The zero-point energy of springs on a graph of six sites and nine bonds

Each site has a position x and a momentum p = −i∂/∂x. Enclose the lowest eigenvalue E₀ of
  (a) 2H = Σ pᵢ² + x₁² + 4x₂² + 4x₃² + x₄² + x₅² + x₆² + (x₁ − x₂)² + (x₁ − x₃)² + (x₂ − x₄)² + 2(x₂ − x₅)² + 2(x₂ − x₆)² + (x₃ − x₄)² + 2(x₃ − x₅)² + 2(x₃ − x₆)² + (x₅ − x₆)²
  (b) 2H = Σ pᵢ² + 3x₁² + x₂² + x₃² + 3x₄² + 4x₅² + 4x₆² + 4(x₁ − x₂)² + 4(x₁ − x₃)² + 2(x₂ − x₄)² + 2(x₂ − x₅)² + 2(x₂ − x₆)² + 2(x₃ − x₄)² + 2(x₃ − x₅)² + 2(x₃ − x₆)² + (x₅ − x₆)²

Bounds are rounded outwards (lower ones down, upper ones up), and the rounded matrix W has its diagonal lowered where the proof needs it. Percentages come from the rounded numbers as printed.

(a) The potential is xᵀKx/2, with K = [[3, −1, −1, 0, 0, 0], [−1, 10, 0, −1, −2, −2], [−1, 0, 10, −1, −2, −2], [0, −1, −1, 3, 0, 0], [0, −2, −2, 0, 6, −1], [0, −2, −2, 0, −1, 6]]. Dropping the springs gives E₀ ≥ 4, and a product of Gaussians gives E₀ ≤ ½Σ√Kᵢᵢ = √3 + √6 + √10 ≤ 7.3439. The exact answer is ½ tr √K, so let W be a rounded, symmetric √K. With A = ∇ + Wx and R = K − W², 2H = A†·A + ΣWᵢᵢ + xᵀRx. If R is diagonally dominant then R ⪰ 0, and ½ tr W is a lower bound. The energy of the state exp(−xᵀWx/2) exceeds that by ¼ tr(RW⁻¹), which is at most (tr R)/(4w) if W ⪰ w > 0.

Keeping only the diagonal and the bonds, take W = [[1.5, −0.2, −0.2, 0, 0, 0], [−0.2, 2.9, 0, −0.2, −0.4, −0.4], [−0.2, 0, 2.9, −0.2, −0.4, −0.4], [0, −0.2, −0.2, 1.5, 0, 0], [0, −0.4, −0.4, 0, 2.2, −0.3], [0, −0.4, −0.4, 0, −0.3, 2.2]].
Then R = [[0.67, −0.12, −0.12, −0.08, −0.16, −0.16], [−0.12, 1.19, −0.4, −0.12, −0.08, −0.08], [−0.12, −0.4, 1.19, −0.12, −0.08, −0.08], [−0.08, −0.12, −0.12, 0.67, −0.16, −0.16], [−0.16, −0.08, −0.08, −0.16, 0.75, 0], [−0.16, −0.08, −0.08, −0.16, 0, 0.75]], whose diagonal dominates by 0.03, 0.39, 0.39, 0.03, 0.27, 0.27. So E₀ ≥ 6.6. Gershgorin's discs give w = 1.1, and E₀ ≤ 6.6 + 5.22/(4·1.1) = 1713/220 ≤ 7.7864, which does not improve on the earlier upper bound.

Take W = [[1.66, −0.22, −0.22, −0.02, −0.04, −0.04], [−0.22, 3.08, −0.06, −0.22, −0.4, −0.4], [−0.22, −0.06, 3.08, −0.22, −0.4, −0.4], [−0.02, −0.22, −0.22, 1.66, −0.04, −0.04], [−0.04, −0.4, −0.4, −0.04, 2.34, −0.28], [−0.04, −0.4, −0.4, −0.04, −0.28, 2.34]].
Then R = [[0.144, −0.0068, −0.0068, −0.0336, −0.028, −0.028], [−0.0068, 0.0932, −0.0472, −0.0068, 0.0144, 0.0144], [−0.0068, −0.0472, 0.0932, −0.0068, 0.0144, 0.0144], [−0.0336, −0.0068, −0.0068, 0.144, −0.028, −0.028], [−0.028, 0.0144, 0.0144, −0.028, 0.1228, −0.0128], [−0.028, 0.0144, 0.0144, −0.028, −0.0128, 0.1228]], whose diagonal dominates by 0.0408, 0.0036, 0.0036, 0.0408, 0.0252, 0.0252. So E₀ ≥ 7.08. Gershgorin's discs give w = 1.12, and E₀ ≤ 7.08 + 0.72/(4·1.12) ≤ 7.2408.

Hence 7.08 ≤ E₀ ≤ 7.2408, a gap of 5.0% of the upper bound on what the springs add (7.2408 − 4 = 3.2408). Numerically (uncertified) E₀ ≈ 7.1665, so the lower bound has 54% of the slack.

(b) Now K = [[11, −4, −4, 0, 0, 0], [−4, 11, 0, −2, −2, −2], [−4, 0, 11, −2, −2, −2], [0, −2, −2, 7, 0, 0], [0, −2, −2, 0, 9, −1], [0, −2, −2, 0, −1, 9]]. Without springs, E₀ ≥ 3 + √3 ≥ 4.7320, and a product of Gaussians gives E₀ ≤ ½Σ√Kᵢᵢ = 3 + √7/2 + 3√11/2 ≤ 9.2979.

Keeping only the diagonal and the bonds, take W = [[2.8, −0.7, −0.7, 0, 0, 0], [−0.7, 2.9, 0, −0.4, −0.4, −0.4], [−0.7, 0, 2.9, −0.4, −0.4, −0.4], [0, −0.4, −0.4, 2.3, 0, 0], [0, −0.4, −0.4, 0, 2.6, −0.2], [0, −0.4, −0.4, 0, −0.2, 2.6]].
Then R = [[2.18, −0.01, −0.01, −0.56, −0.56, −0.56], [−0.01, 1.62, −0.97, 0.08, 0.12, 0.12], [−0.01, −0.97, 1.62, 0.08, 0.12, 0.12], [−0.56, 0.08, 0.08, 1.39, −0.32, −0.32], [−0.56, 0.12, 0.12, −0.32, 1.88, −0.28], [−0.56, 0.12, 0.12, −0.32, −0.28, 1.88]], whose diagonal dominates by 0.48, 0.32, 0.32, 0.03, 0.48, 0.48. So E₀ ≥ 8.05. Gershgorin's discs give w = 1, and E₀ ≤ 8.05 + 10.57/(4·1) = 10.6925, which does not improve on the earlier upper bound.

Take W = [[3.05, −0.65, −0.65, −0.1, −0.1, −0.1], [−0.65, 3.05, −0.15, −0.35, −0.35, −0.35], [−0.65, −0.15, 3.05, −0.35, −0.35, −0.35], [−0.1, −0.35, −0.35, 2.45, −0.05, −0.05], [−0.1, −0.35, −0.35, −0.05, 2.85, −0.2], [−0.1, −0.35, −0.35, −0.05, −0.2, 2.85]].
Then R = [[0.8225, −0.2375, −0.2375, 0.085, 0.11, 0.11], [−0.2375, 0.885, 0.125, −0.2275, −0.14, −0.14], [−0.2375, 0.125, 0.885, −0.2275, −0.14, −0.14], [0.085, −0.2275, −0.2275, 0.7375, 0, 0], [0.11, −0.14, −0.14, 0, 0.58, −0.1175], [0.11, −0.14, −0.14, 0, −0.1175, 0.58]], whose diagonal dominates by 0.0425, 0.015, 0.015, 0.1975, 0.0725, 0.0725. So E₀ ≥ 8.65. Gershgorin's discs give w = 1.2, and E₀ ≤ 8.65 + 4.49/(4·1.2) = 4601/480 ≤ 9.5855, which does not improve on the earlier upper bound.

Hence 8.65 ≤ E₀ ≤ 9.2979, a gap of 14% of the upper bound on what the springs add (9.2979 − 4.732 = 4.5659). Numerically E₀ ≈ 9.0215, so the lower bound has 57% of the slack.